Lattice gas on a chain with the infinite-range repulsion 1296/r⁴, altered at short range

Each site of an infinite chain holds at most one classical particle, and every pair at distance r costs V(r) = 1296/r⁴, except that V(3) = 2. Bound the least energy per site, E₀, over all configurations of density θ = 2/7, 4/7, 3/5 or 5/8.

Bounds, including those on the terms of a sum, are rounded outwards (lower ones down, upper ones up). Gaps come from the printed bounds.

Number the particles along the chain. The distance from one to its k-th successor is an integer with mean k/θ. If a potential U is convex, Jensen's inequality says that it costs least when that distance takes only the two nearest integers. Summing over k gives Hubbard's lower bound.

Here V = 1296, 81, 2, 81/16, 2.0736, 1, … is not convex, as its second difference is −6.0514 at r = 4. The greatest convex U below V differs from it in U(4) = 7851/4802, U(5) = 3049/2401 and U(6) = 4345/4802.

Another bound treats distances below R exactly, by a linear program over the frequencies of R-site windows. The positive tail can be dropped, or kept as a convex potential by extending it linearly inwards. For R = 4 the extension is 14.0292, 11.0403 and 8.0514 at r = 1, 2 and 3, which leaves 1281.9708, 69.9597 and −6.0514 for the windows. Hubbard's bound on the convex part is then added to theirs.

At θ = 2/7, k = 1 to 2 cost at least (U(3) + U(4))/2 ≥ 1.81747 and U(7) ≥ 0.53977 per particle. Each further 2 in k adds 7 to the distances, and all those terms add at least 0.17377. The sum, times θ, gives E₀ ≥ 0.72314. The most even pattern, 1001000 repeated, has E ≤ 1.21280. Domains that repeat 100100100100100000 on 6/7 and 100 on 1/7 of the chain do better, with E ≤ 0.79044. So Hubbard's bound leaves a gap of 8.5% of that energy. The table gives the lower bounds from windows, with their gaps.

R | tail dropped | tail kept
4 | 0.28571 (64%) | 0.34831 (56%)
6 | 0.47619 (40%) | 0.70955 (10%)
8 | 0.71428 (9.6%) | 0.78274 (0.97%)
10 | 0.76131 (3.7%) | 0.78658 (0.49%)

So 0.78658 ≤ E₀ ≤ 0.79044.

At θ = 4/7, k = 1 to 4 cost at least (U(1) + 3U(2))/4 = 384.75, (U(3) + U(4))/2 ≥ 1.817, (3U(5) + U(6))/4 ≥ 1.178 and U(7) ≥ 0.539 per particle. Each further 4 in k adds 7 to the distances, and all those terms add at least 0.503. The sum, times θ, gives E₀ ≥ 222.16. The most even pattern, 1101010 repeated, has E ≤ 223.51. No period of up to 18 sites does better. So Hubbard's bound leaves a gap of 0.60%.

R | tail dropped | tail kept
4 | 220.42 (1.4%) | 223.50 (0.0045%)
6 | 222.76 (0.34%) | 223.50 (0.0045%)
8 | 223.20 (0.14%) | 223.50 (0.0045%)
10 | 223.34 (0.076%) | 223.50 (0.0045%)

So 223.50 ≤ E₀ ≤ 223.51, which meet to within rounding.

At θ = 3/5, k = 1 to 3 cost at least (U(1) + 2U(2))/3 = 486, (2U(3) + U(4))/3 ≥ 1.878 and U(5) ≥ 1.269 per particle. Each further 3 in k adds 5 to the distances, and all those terms add at least 1.271. The sum, times θ, gives E₀ ≥ 294.25. The most even pattern, 11010 repeated, has E ≤ 295.44. No period of up to 18 sites does better. So Hubbard's bound leaves a gap of 0.40%.

R | tail dropped | tail kept
4 | 292.40 (1.0%) | 295.43 (0.0034%)
6 | 294.65 (0.27%) | 295.43 (0.0034%)
8 | 295.07 (0.13%) | 295.43 (0.0034%)
10 | 295.23 (0.071%) | 295.43 (0.0034%)

So 295.43 ≤ E₀ ≤ 295.44, which meet to within rounding.

At θ = 5/8, k = 1 to 5 cost at least (2U(1) + 3U(2))/5 = 567, (4U(3) + U(4))/5 ≥ 1.926, (U(4) + 4U(5))/5 ≥ 1.342, (3U(6) + 2U(7))/5 ≥ 0.758 and U(8) ≥ 0.316 per particle. Each further 5 in k adds 8 to the distances, and all those terms add at least 0.396. The sum, times θ, gives E₀ ≥ 357.33. The most even pattern, 11011010 repeated, has E ≤ 358.64. No period of up to 18 sites does better. So Hubbard's bound leaves a gap of 0.37%.

R | tail dropped | tail kept
4 | 355.37 (0.91%) | 358.63 (0.0028%)
6 | 357.67 (0.27%) | 358.63 (0.0028%)
8 | 358.18 (0.13%) | 358.63 (0.0028%)
10 | 358.43 (0.059%) | 358.63 (0.0028%)

So 358.63 ≤ E₀ ≤ 358.64, which meet to within rounding.

The linear programs took 0.6 s.